Zero-range trimers of two identical ⁴¹K bosons and one ³⁹K atom

Two identical ⁴¹K bosons and one ³⁹K atom are at rest in the continuum, with orbital angular momentum L = 0. Units are such that ħ²/2m = 39/41 and 1. The ⁴¹K–³⁹K pairs alone have zero-range s-wave forces, which act only while the third particle's wave number q is below Λ = 1. The scattering length is a = −30, −100, −1000, ∞, 1000, 300 or 40. Enclose the trimers' energies E = −B.

Bounds and ranges are rounded outwards (lower ends down, upper ends up), with λ rounded up. Percentage excesses come from the printed bounds.

Counting levels. Below the dimer threshold, the number of levels under −B equals the number of eigenvalues above 1 of the Skorniakov–Ter-Martirosian kernel K(q, q′) on 0 < q < Λ (Birman–Schwinger). With k = ħ²/2m, a pair ij and its spectator l have kinetic energy κp² + νq², where κ = kᵢ + kⱼ and ν = kₗ + kᵢkⱼ/κ, and d(q) is the pair's inverse scattering amplitude. Passing a particle k from a pair κ to a pair κ′ contributes w/(π sin φ) times the Legendre function Q₀(z) = artanh(1/z), where sin φ = k/√(κκ′) and w counts the exchanges:
⁴¹K–³⁹K has κ = 80/41 and ν ≈ 1.439, so d(q) = √(0.7373q² + (41/80)B) − 1/a;
w = 1 and sin φ ≈ 0.5125 give K ≈ 0.6211 Q₀[((80/41)q² + (80/41)q′² + B)/(2qq′)]/√(d(q) d(q′)).
These decimals are rounded, and everything is calculated from the unrounded κ, ν and sin φ.

Scale invariance. At B = 1/a = 0 and without the cut-off, K multiplies q^(is − 1/2) by 2w sinh(φs)/[s sin 2φ cosh(πs/2)]. At s = 0 and φ ≈ 0.53809 this becomes 2wφ/sin 2φ, which is at most λ = 1.223. It falls to 1 at s₀ ∈ [0.42701, 0.42702], so when every a is infinite there is an Efimov tower, with energy ratios tending to exp(2π/s₀) ≈ 2.5×10⁶. Since Q₀ is positive and falls as B grows, Schur's test rules out levels below −B if d(q) ≥ λq√(ν/κ) for all q < Λ. Take a = 40, where the threshold is at B ≈ 0.001220. The worst q is Λ, so B ≤ κ(λΛ√(ν/κ) + 1/a)² − νΛ² ≤ 0.817.

Sharper tests. A trace of K² or K⁴ below 1 also excludes levels. For two-sided bounds, K is interpolated at n Gauss points on each of about 8 panels (more at shallower depths). Analyticity bounds the error in the Hilbert–Schmidt norm by a δ ∝ 3⁻ⁿ, and no eigenvalue moves by more. For the lowest level:
test | B ≥ | B ≤ | its excess over the best lower bound | time
Schur's test | – | 0.817 | 29337% | <0.01 s
tr K² < 1 | – | 0.00404 | 46% | 0.04 s
tr K⁴ < 1 | – | 0.00287 | 3.4% | 0.04 s
n = 7, δ ≈ 0.15 | 0.0013 | 0.0088 | 217% | 0.08 s
n = 10, δ ≈ 0.0056 | 0.00269 | 0.00287 | 3.4% | 0.06 s
n = 14, δ ≈ 6.9×10⁻⁵ | 0.0027743 | 0.0027765 | 0.039% | 0.06 s
n = 19, δ ≈ 2.8×10⁻⁷ | 0.002775420 | 0.002775436 | 0.00058% | 0.1 s
At that level K's largest eigenvalues in size are about 1.000, 0.417, 0.150, 0.054 and 0.020; all but the 1 are slack in the traces. As the depth below threshold shrinks, the three highest eigenvalues rise (uncertified; the trace runs over all, unrounded):
depth | first | second | third | tr K²
0.2 | 0.3726 | 0.0469 | 0.00614 | 0.1411
0.02 | 0.6841 | 0.1877 | 0.0482 | 0.5058
0.002 | 0.9670 | 0.3930 | 0.1384 | 1.112
0.0002 | 1.302 | 0.5944 | 0.2358 | 2.113
2×10⁻⁵ | 1.606 | 0.6987 | 0.2872 | 3.165
2×10⁻⁷ | 1.823 | 0.7477 | 0.3121 | 3.996

The spectrum, with n = 19 (14 for the last column) and up to five levels. Depths are measured from the threshold.
a | threshold B | depths of the levels | any other is shallower than
−30 | 0 | none found | 1×10⁻¹¹
−100 | 0 | none found | 1×10⁻¹¹
−1000 | 0 | none found | 1×10⁻¹¹
∞ | 0 | [1.661×10⁻⁵, 1.662×10⁻⁵] | 1×10⁻¹¹
1000 | 1.951×10⁻⁶ | [4.439×10⁻⁵, 4.440×10⁻⁵]; [6.597×10⁻⁹, 6.600×10⁻⁹] | 2×10⁻¹⁰
300 | 2.168×10⁻⁵ | [0.0001293, 0.0001294] | 2×10⁻⁹
40 | 0.001220 | [0.001555, 0.001556] | 1×10⁻⁷